⁸Be in the p3/2–p1/2 shell model with a Gaussian force, spin 0

⁸Be is modelled as two protons and two neutrons outside an inert ⁴He core, in the finite basis of the orbits 0p3/2 and 0p1/2 at ε = 0 and 3 MeV. They interact only through the force v exp(−r₁₂²/b²), for oscillator orbitals of length b, with v = −30, −30, 0 and 0 MeV in triplet-even, singlet-even, triplet-odd and singlet-odd states. Bound E, the lowest of the 9 levels with spin I = 0.

Bounds are rounded outwards (lower ones down, upper ones up). Gaps come from the printed numbers.

Diagonal elements of the interaction V, in MeV:
p3/2–p3/2, J = 0…3: −3.42, −2.14, −1.07, −3.21
p3/2–p1/2, J = 1, 2: −3.64, −3.21 (T = 0) and 0, −2.14 (T = 1)
p1/2–p1/2, J = 0, 1: −1.71, −2.57
Between J = 0 pairs in p3/2, p1/2, V ≈ [−3.42, −2.42; −2.42, −1.71].

Average over all determinants of protons (p3/2)², neutrons (p3/2)². Pair counts times means of the unrounded V, isospin 0 then 1, are 2.5·(−2.887) + 3.5·(−1.461) for p3/2–p3/2. With Σε = 0, this centroid, taken without regard to spin, is −12.33.

H is the sum over 6 pairs of V + (ε₁ + ε₂)/3, whose lowest eigenvalues, with their (J, T), are at least −4.615 (0, 1), −4.524 (1, 0), −3.208 (3, 0) and −2.617 (2, 1). So E ≥ 6·(−4.615) ≥ −27.69. By Yang's bound one pair state holds at most 4·10/(2·12) = 5/3 pairs, so filling the multiplets gives E ≥ 5·(−4.615) + 1·(−4.524) ≥ −27.60.

Minimizing ⟨H⟩ over two-body density matrices that obey necessary conditions gives a lower bound. Coupled to good angular momentum, the matrix has 15 entries, with ⟨I²⟩ = 0. D, Q and G require ⟨O†O⟩ ≥ 0 for O = aa, a†a† and a†a, and T1 and T2 require ⟨O†O + OO†⟩ ≥ 0 for a†a†a† and a†a†a, in blocks labelled by the rank and isospin of O. Where a row's optimum clearly violates a block not yet imposed, one is named.
conditions | blocks, largest size | E ≥ | gap | violated eigenvalue | time
D | 6, 3 | −25.481 | 28% | G(0, 1): −0.69 | 20 ms
DQ | 12, 3 | −25.481 | 28% | G(0, 1): −0.69 | 20 ms
DG | 14, 4 | −22.749 | 1.3% | T2(3/2, 1/2): −0.042 | 30 ms
DQG | 20, 4 | −22.749 | 1.3% | T2(3/2, 1/2): −0.042 | 30 ms
+T1 | 27, 5 | −22.710 | 0.88% | T2(3/2, 1/2): −0.047 | 70 ms
+T2 | 36, 17 | −22.636 | 0.17% | – | 0.1 s
From above, diagonalization (51 states, 30 ms) gives −22.619. So −22.636 ≤ E ≤ −22.619 MeV, with the lower bound from the +T2 row, whose own certificate isn't printed. Gaps to that upper bound are shares of 10.289 MeV, the trial state's gain below the centroid.

In the trial state, the DQG certificate's squares make up its gap of 0.130 MeV (G 97%, D 3%). Of its 8 G blocks, these matter most. Listed, from unrounded values, are the lowest eigenvalue at the DQ optimum, the MeV lost if the block is dropped, its squares' value in the trial state, and the main transitions in its leading square (where that is well determined).
block | eigenvalue | loss | value | transitions
(1, 0) | −0.37 | 0.76 | <0.001 | –
(2, 0) | 0.10 | 0.067 | 0.12 | 69% p1/2→p3/2, 31% p3/2→p1/2
(1, 1) | −0.01 | 0.0077 | 0.001 | 47% p1/2→p3/2, 34% p3/2→p3/2, 15% p3/2→p1/2

The orbits' occupations (uncertified), and the number of pairs in the fullest J = 0 isotriplet:
optimum | p3/2 | p1/2 | pairs
DQ | 3.07 | 0.93 | <0.001
DQG | 3.33 | 0.67 | 2.24
+T1 | 3.31 | 0.69 | 2.16
+T2 | 3.27 | 0.73 | 1.87
diagonalization | 3.26 | 0.74 | 1.82

With ⟨H⟩ ≤ −22.61 added, the last rung proves that the lowest state has, on average, 3.17 to 3.36 nucleons in p3/2 and 0.64 to 0.83 in p1/2. So p3/2 holds at least 0.64 fewer than the 4 of simple filling.